Temple's bound for an electron and 6 charges in a centred square pyramid

Centre 1 (charge 2) is at (0,0,0); centres 2–5 (charge −0.25) are at height z = 0, 2 from the z axis, at azimuths 0°, 90°, 180° and 270°; centre 6 (charge −0.25) is at (0,0,2). They are held fixed. An electron in ℝ³, at distances r₁, …, r₆ from them, has H = −½Δ − 2/r₁ + 0.25/r₂ + … + 0.25/r₆ in atomic units. We enclose its ground energy E from a trial function's mean ⟨H⟩ and variance σ².

Bounds are rounded outwards (lower ones down, upper ones up), and gaps come from the printed numbers. Each basis's ⟨H⟩ and Eckart's numerator are rounded up, and ρ and Eckart's denominator down.

The point group C₄v makes the sites within {2–5} equivalent. The distances, which the sums use unrounded, are
site | to 1 | to 2 | to 3 | to 4 | to 5 | to 6 | others' charge/distance, summed | ⟨H⟩ in its 1s orbital
1 | 0 | 2 | 2 | 2 | 2 | 2 | −0.625 | −1.38
2 | 2 | 0 | 2.83 | 4 | 2.83 | 2.83 | 0.672 | –
6 | 2 | 2.83 | 2.83 | 2.83 | 2.83 | 0 | 0.646 | –

The ground state has no node, so the group leaves it unchanged, and all trial functions below are invariant too. If ρ is at most the next level of that symmetry, then ⟨(H−E)(H−ρ)⟩ ≥ 0, so E ≥ ⟨H⟩ − σ²/(ρ − ⟨H⟩) once ⟨H⟩ < ρ. Birman–Schwinger with N Sturmian shells on each of the 6 sites and a bounded tail certifies these floors under the first three such levels:
N | lowest | second | third | time
2 | −1.87 | −0.305 | −0.224 | 20 ms
4 | −1.55 | −0.167 | −0.121 | 30 ms
6 | −1.46 | −0.150 | −0.0929 | 40 ms
8 | −1.42 | −0.143 | −0.0862 | 0.1 s
12 | −1.395 | −0.1357 | −0.08290 | 0.9 s
So take ρ = −0.136.

As a first trial function u, add up
e^(−0.25r₁²) + 9e^(−1.2r₁²) + 10e^(−8r₁²).
With T = −½Δ and V = T − H, normalized u has ⟨T⟩ = 1.97, ⟨V⟩ = 3.32, ‖Tu‖² = 13.84, 2⟨Tu,Vu⟩ = 32.40 and ⟨V²⟩ = 24.70. So ⟨H⟩ is in [−1.35, −1.34] and σ² = ‖Hu‖² − ⟨H⟩² ≈ 13.84 − 32.40 + 24.70 − 1.81, from unrounded integrals, is at most 4.34, which gives E ≥ −1.35 − 4.34/1.204 ≥ −4.96.

Now give each site Gaussians with exponents 0.06×2.5ʲ, j = 0–31 for s, 1–10 for p, 1–6 for d and 2–4 for f, and keep their combinations of that symmetry; the interval integrals take 7.7 s. Temple uses the Ritz vector, and Lehmann's bound is Temple's maximized over the basis, which grows in j or in angular momentum, whichever gives the smaller σ². The split is the percentage of σ² within 0.08 of a site, from 0.08 to 0.8, and beyond 0.8 (uncertified).
basis | size | ⟨H⟩ | σ² ≤ | split | Temple | Lehmann | its gap/(−E)
s, j≤3 | 12 | −1.101 | 3.45 | 41/52/7 | −4.68 | −1.82 | 52%
s, j≤6 | 21 | −1.366 | 3.40 | 88/12/<1 | −4.14 | −1.79 | 31%
s, j≤10 | 33 | −1.376 | 0.727 | 99/1/<1 | −1.97 | −1.63 | 18%
s, j≤15 | 48 | −1.3765 | 0.0779 | 98/1/1 | −1.440 | −1.431 | 4.0%
s, j≤20 | 63 | −1.37650 | 0.00905 | 86/6/8 | −1.3838 | −1.3836 | 0.52%
s, j≤25 | 78 | −1.37650 | 0.00209 | 39/26/35 | −1.3782 | −1.3780 | 0.11%
sp, j≤25 | 118 | −1.376873 | 0.000997 | 81/9/10 | −1.37768 | −1.37763 | 0.055%
sp, j≤31 | 136 | −1.376873 | 0.000257 | 27/35/38 | −1.37709 | −1.37705 | 0.013%
spd, j≤31 | 166 | −1.3768877 | 0.000113 | 51/19/30 | −1.376979 | −1.376967 | 0.0058%
spdf, j≤31 | 184 | −1.3768890 | 8.24×10⁻⁵ | 63/12/25 | −1.376956 | −1.376954 | 0.0047%
In the last row Temple's bound is 8.24×10⁻⁵/1.24 ≈ 6.6×10⁻⁵ under ⟨H⟩, and beats the Sturmian floor −1.395.

Raising the top exponent from 572 to 55879 divides σ² by 9.3 and lifts Temple's bound by 0.53, while the unrounded ⟨H⟩ moves by 5×10⁻⁵. A missing cusp costs variance in proportion to (charge × ψ)² at the site. The best ψ has |ψ| = 1.6 at {1}, |ψ| = 0.025 at {2–5} and |ψ| = 0.024 at {6}, which, counting every site, predicts shares of 100%, <1% and <1%; within 0.08 of the sites, the row s, j≤10 has 100%, <1% and <1%. In the row s, j≤3, Lehmann's vector cuts Temple's error, measured from −1.3768890, 7.5-fold although only 9% of it is the wanted state; 85% is the last row's second Ritz state, at −0.124.

Leaving out some of the 184 functions moves the two unrounded bounds as follows:
left out | ⟨H⟩ rises by | Lehmann falls by
j>10 | 4.8×10⁻⁵ | 0.20
exponents up to 0.15 | 8.2×10⁻⁶ | 5.5×10⁻⁶
p | 5.0×10⁻⁵ | 0.00020
d | 1.1×10⁻⁵ | 6.3×10⁻⁵
f | 1.3×10⁻⁶ | 1.3×10⁻⁵
those on {1} | 0.34 | 0.39
those on {2–5} | 9.5×10⁻⁵ | 0.00057
those on {6} | 8.2×10⁻⁶ | 9.7×10⁻⁵

With ρ = −0.305 from N = 2, Temple's last gap would be 7.7×10⁻⁵ in place of 6.6×10⁻⁵. Lehmann's method with two levels under ρ = −0.0829 gives E ≥ −1.376951. Its floor for the second level of this symmetry is no better than the Sturmian one, which, with the second Ritz value, puts that level in [−0.136, −0.124], which is [1.240, 1.253] above E. By Eckart's inequality, at most (⟨H⟩ − E)/(ρ − E) ≤ 6.2×10⁻⁵/1.24 ≤ 5.0×10⁻⁵ of the last Ritz vector's squared norm lies outside the true state. Altogether −1.376951 ≤ E ≤ −1.376889.